Certifying the spin gap of a star with 5 arms in the Hubbard model

The six sites have one orbital each, and the five bonds are 1–2, 1–3, 1–4, 1–5 and 1–6. The Hamiltonian is H = −t Σ hᵢⱼ + U Σ nᵢ↑nᵢ↓, where hᵢⱼ = Σσ (c†ᵢσ cⱼσ + h.c.) hops along a bond. Here t = 1 and U = 8, so energies are in units of t.

For six electrons in this finite lattice model, E(S) is the lowest energy with total spin S. Which spin lies lowest, and by how much?

Bounds are rounded outwards (lower ones down, upper ones up, after a tiny safety margin that can shift even round values). Gaps and percentages come from the rounded numbers.

The one-electron levels are ±2.236 and 0 (four times), so six free electrons leave an open shell, with four in the four orbitals at 0. Sites 2, 3, 4, 5 and 6 form one sublattice, against one in the other, so Lieb's theorem gives S = 2, but not the size of the gap.

S | multiplets | free electrons | E(S) ≤ (numerical eigenvector)
0 | 175 | −4.47 | −0.968
1 | 189 | −4.47 | −1.190
2 | 35 | −4.47 | −1.403
3 | 1 | 0.00 | 0.001

The trial states suggest Δ = E(1) − E(2) ≈ 0.213, but a positive lower bound on Δ needs a lower bound on E(1) above −1.403. We minimize ⟨H⟩ over moments for which ⟨A†B⟩ is a positive semidefinite matrix, and verify the dual solution in interval arithmetic. The sector enters as ⟨A†Z⟩ = 0 for Z = Σnᵢ − 6 and the total Sᶻ − S and S⁺, which annihilate a multiplet's top state. Operators that lead to an impossible sector are set to annihilate the state. Moments are averaged over particle–hole conjugation and the 120 permutations of the sites that preserve H. Rung 0 draws A and B from 1, cᵢσ, nᵢ, nᵢ↑nᵢ↓, cᵢ↑cᵢ↓ and the spins Sᵢ, and each later rung adds a family, all together with adjoints, spin-rotated images and i ↔ j.

rung | added | moments | seconds | E(1) ≥ | E(2) ≥ | Δ ≥ | Δ ≤
0 | – | 19 and 19 | 0.06 | −4.473 | −4.473 | −3.070 | 3.283
1 | nᵢ↓cᵢ↑ on the 6 sites | 24 and 24 | 0.07 | −1.884 | −1.452 | −0.481 | 0.262
2 | Sᶻᵢcⱼ↑ + S⁻ᵢcⱼ↓ on the 5 bonds | 32 and 32 | 0.1 | −1.222 | −1.405 | 0.181 | 0.215
3 | Sᶻᵢcₖ↑ + S⁻ᵢcₖ↓ on the 10 pairs i, k two bonds apart | 43 and 43 | 0.2 | −1.217 | −1.404 | 0.186 | 0.214
4 | Sᶻᵢ(nⱼ↓ − ½)cⱼ↑ + S⁻ᵢ(nⱼ↑ − ½)cⱼ↓ on the 5 bonds | 53 and 53 | 0.3 | −1.211 | −1.404 | 0.192 | 0.214
5 | nᵢcⱼ↑ on the 5 bonds | 63 and 63 | 0.2 | −1.210 | −1.404 | 0.193 | 0.214
6 | three-site density matrices, ρ ⪰ 0 on the 10 connected triples | 89 and 89 | 0.3 | −1.192 | −1.404 | 0.211 | 0.214

Rung 2 is the first to prove Δ > 0, and the last bracket is 1.4% as wide as the expected gap. For the other spins, rung 2 gives E(0) ≥ −1.006 and a certified diagonalization gives E(3) ≥ −0.001. So the ground state is a quintet, and these bounds put every other spin at least 0.211 higher. Here the sectors are small enough for verified Cholesky factorizations of H − E. With the numerical eigenvectors they give −1.1902 ≤ E(1) ≤ −1.1901 and −1.4032 ≤ E(2) ≤ −1.4031, so 0.2129 ≤ Δ ≤ 0.2131. The differences of each rung's two lower bounds, −0.432, 0.183, 0.187, 0.193, 0.194 and 0.212 from rung 1 on, are only estimates, and rung 1 has the sign opposite to the trial states'.

Fixing Sᶻ = 1 alone could never prove this order, since the quintet has such a component too. At rung 6 the bound with no condition on the spin is −1.404, against −1.192 for S = 1.

Some uncertified moments at rung 6, beside the symmetry-averaged trial states', are:

moment | S = 1, optimum | S = 1, trial | S = 2, optimum | S = 2, trial
⟨Sᶻ₁⟩ | −0.213 | −0.213 | −0.276 | −0.276
⟨Sᶻ₂⟩ | 0.243 | 0.243 | 0.455 | 0.455
⟨h₁₂⟩ | 0.453 | 0.452 | 0.523 | 0.523
electrons per orbital at −2.236 | 1.507 | 1.506 | 1.585 | 1.585
electrons per orbital at 0.000 | 1.000 | 1.000 | 1.000 | 1.000
electrons per orbital at 2.236 | 0.493 | 0.494 | 0.415 | 0.415

For other values of U the first rungs give these lower bounds on Δ.

U | E(2) ≤ | E(1) ≤ | difference | rung 1 | rung 2 | rung 3 | rung 4 | rung 5 | rung 6
−8 | −11.403 | −19.016 | −7.613 | −7.945 | −7.778 | −7.738 | −7.725 | −7.664 | −7.630
−2 | −5.999 | −7.751 | −1.752 | −1.967 | −1.907 | −1.906 | −1.873 | −1.825 | −1.775
1 | −3.811 | −3.657 | 0.154 | −0.174 | 0.043 | 0.059 | 0.066 | 0.072 | 0.144
2 | −3.236 | −2.999 | 0.237 | −0.307 | 0.095 | 0.105 | 0.119 | 0.129 | 0.222
4 | −2.354 | −2.077 | 0.277 | −0.459 | 0.172 | 0.184 | 0.201 | 0.208 | 0.269
16 | −0.738 | −0.617 | 0.121 | −0.349 | 0.115 | 0.115 | 0.116 | 0.116 | 0.120